Ten impenetrable particles of unequal masses

Point particles of masses 3, 3, 3, 3, 3, 4, 3, 2, 3 and 4 keep that order in a hard box of length 1. H = −Σ(1/mᵢ)∂ᵢ², and ψ vanishes at every contact, so this is a billiard in a 10-simplex. Bound its ground energy E, in units of π².

Bounds are rounded outwards (lower ones down, upper ones up). Percentages come from the printed bounds.

Equal masses m are free fermions with E = 385/m, and adding mass lowers E, so 385/4 ≤ E ≤ 385/2.

Let s₀, …, s₁₀ be the gaps. Their product φ is positive, and its local energy Hφ/φ, whose minimum is a lower bound (Barta), is 2/(3s₀s₁) + 2/(3s₁s₂) + 2/(3s₂s₃) + 2/(3s₃s₄) + 2/(3s₄s₅) + 1/(2s₅s₆) + 2/(3s₆s₇) + 1/(s₇s₈) + 2/(3s₈s₉) + 1/(2s₉s₁₀). Apply AM–GM with the weights (8, 5, 6, 6, 6, 5, 6, 8, 5, 7)/62. The resulting monomial is least at s = (8, 13, 11, 12, 12, 11, 11, 14, 13, 12, 7)/124, so π²E ≥ 8×62³/(7⁷·8⁸·11³³·12³⁶·13²⁶·14¹⁴·15¹⁰·16⁸·18²⁴·20⁵·24⁸·28⁷)^(1/62), or E ≥ 77.58.

Dropping the kinetic energy of every (k + 1)-th particle turns it into a wall that may stand anywhere. A block between walls costs e/length², and by Hölder the blocks together cost at least (Σ∛e)³. Unequal blocks are triangles and tetrahedra, certified by finite elements. Their e and all cube roots are rounded down.

k | frozen particles | blocks' masses and e | cost
1 | 1, 3, 5, 7, 9 | (3) 1/3; (3) 1/3; (4) 1/4; (2) 1/2; (4) 1/4 | (0.693 + 0.693 + 0.629 + 0.793 + 0.629)³ ≥ 40.60
1 | 2, 4, 6, 8, 10 | (3) 1/3; (3) 1/3; (3) 1/3; (3) 1/3; (3) 1/3 | (0.693 + 0.693 + 0.693 + 0.693 + 0.693)³ ≥ 41.60
2 | 1, 4, 7, 10 | (3, 3) 5/3; (3, 4) 1.450; (2, 3) 2.062 | (1.185 + 1.131 + 1.272)³ ≥ 46.19
2 | 2, 5, 8 | (3) 1/3; (3, 3) 5/3; (4, 3) 1.450; (3, 4) 1.450 | (0.693 + 1.185 + 1.131 + 1.131)³ ≥ 70.95
2 | 3, 6, 9 | (3, 3) 5/3; (3, 3) 5/3; (3, 2) 2.062; (4) 1/4 | (1.185 + 1.185 + 1.272 + 0.629)³ ≥ 77.90
3 | 1, 5, 9 | (3, 3, 3) 14/3; (4, 3, 2) 4.953; (4) 1/4 | (1.671 + 1.704 + 0.629)³ ≥ 64.19
3 | 2, 6, 10 | (3) 1/3; (3, 3, 3) 14/3; (3, 2, 3) 5.325 | (0.693 + 1.671 + 1.746)³ ≥ 69.42
3 | 3, 7 | (3, 3) 5/3; (3, 3, 4) 4.237; (2, 3, 4) 4.953 | (1.185 + 1.618 + 1.704)³ ≥ 91.55
3 | 4, 8 | (3, 3, 3) 14/3; (3, 4, 3) 4.304; (3, 4) 1.450 | (1.671 + 1.626 + 1.131)³ ≥ 86.82

Each particle moves in k of its k + 1 rows, so E ≥ 40.60 + 41.60 ≥ 82.20, E ≥ (46.19 + 70.95 + 77.90)/2 ≥ 97.52 and E ≥ (64.19 + 69.42 + 91.55 + 86.82)/3 ≥ 103.9. From above, try Πsᵃ, with a power a for each gap.

gap | adjacent Σ1/m | a | Σ(1/m)/(2a − 1) | mean s
s₀ | 1/3 | 5/4 | 2/9 | 3.5/44 = 0.080
s₁ | 1/3 + 1/3 = 2/3 | 3/2 | 1/3 | 4/44 = 0.091
s₂ | 1/3 + 1/3 = 2/3 | 3/2 | 1/3 | 4/44 = 0.091
s₃ | 1/3 + 1/3 = 2/3 | 3/2 | 1/3 | 4/44 = 0.091
s₄ | 1/3 + 1/3 = 2/3 | 3/2 | 1/3 | 4/44 = 0.091
s₅ | 1/3 + 1/4 = 7/12 | 3/2 | 7/24 | 4/44 = 0.091
s₆ | 1/4 + 1/3 = 7/12 | 3/2 | 7/24 | 4/44 = 0.091
s₇ | 1/3 + 1/2 = 5/6 | 7/4 | 1/3 | 4.5/44 = 0.102
s₈ | 1/2 + 1/3 = 5/6 | 7/4 | 1/3 | 4.5/44 = 0.102
s₉ | 1/3 + 1/4 = 7/12 | 3/2 | 7/24 | 4/44 = 0.091
s₁₀ | 1/4 | 5/4 | 1/6 | 3.5/44 = 0.080

With Σ(2a + 1) = 44 and the fourth column's sum, Dirichlet's integral gives π²E ≤ 43×42×(235/72)/4. A polynomial factor improves on it:

degree | terms | E ≤ | excess over 103.9 | time
0 | 1 | 149.4 | 44% | 8 ms
1 | 11 | 147.9 | 42% | 9 ms
2 | 66 | 138.1 | 33% | 20 ms
3 | 286 | 135.4 | 30% | 0.2 s

So 103.9 ≤ E ≤ 135.4, where the lower bound is that of k = 3. The last trial state has the mean gaps (0.075, 0.094, 0.095, 0.095, 0.095, 0.091, 0.091, 0.103, 0.102, 0.090, 0.069).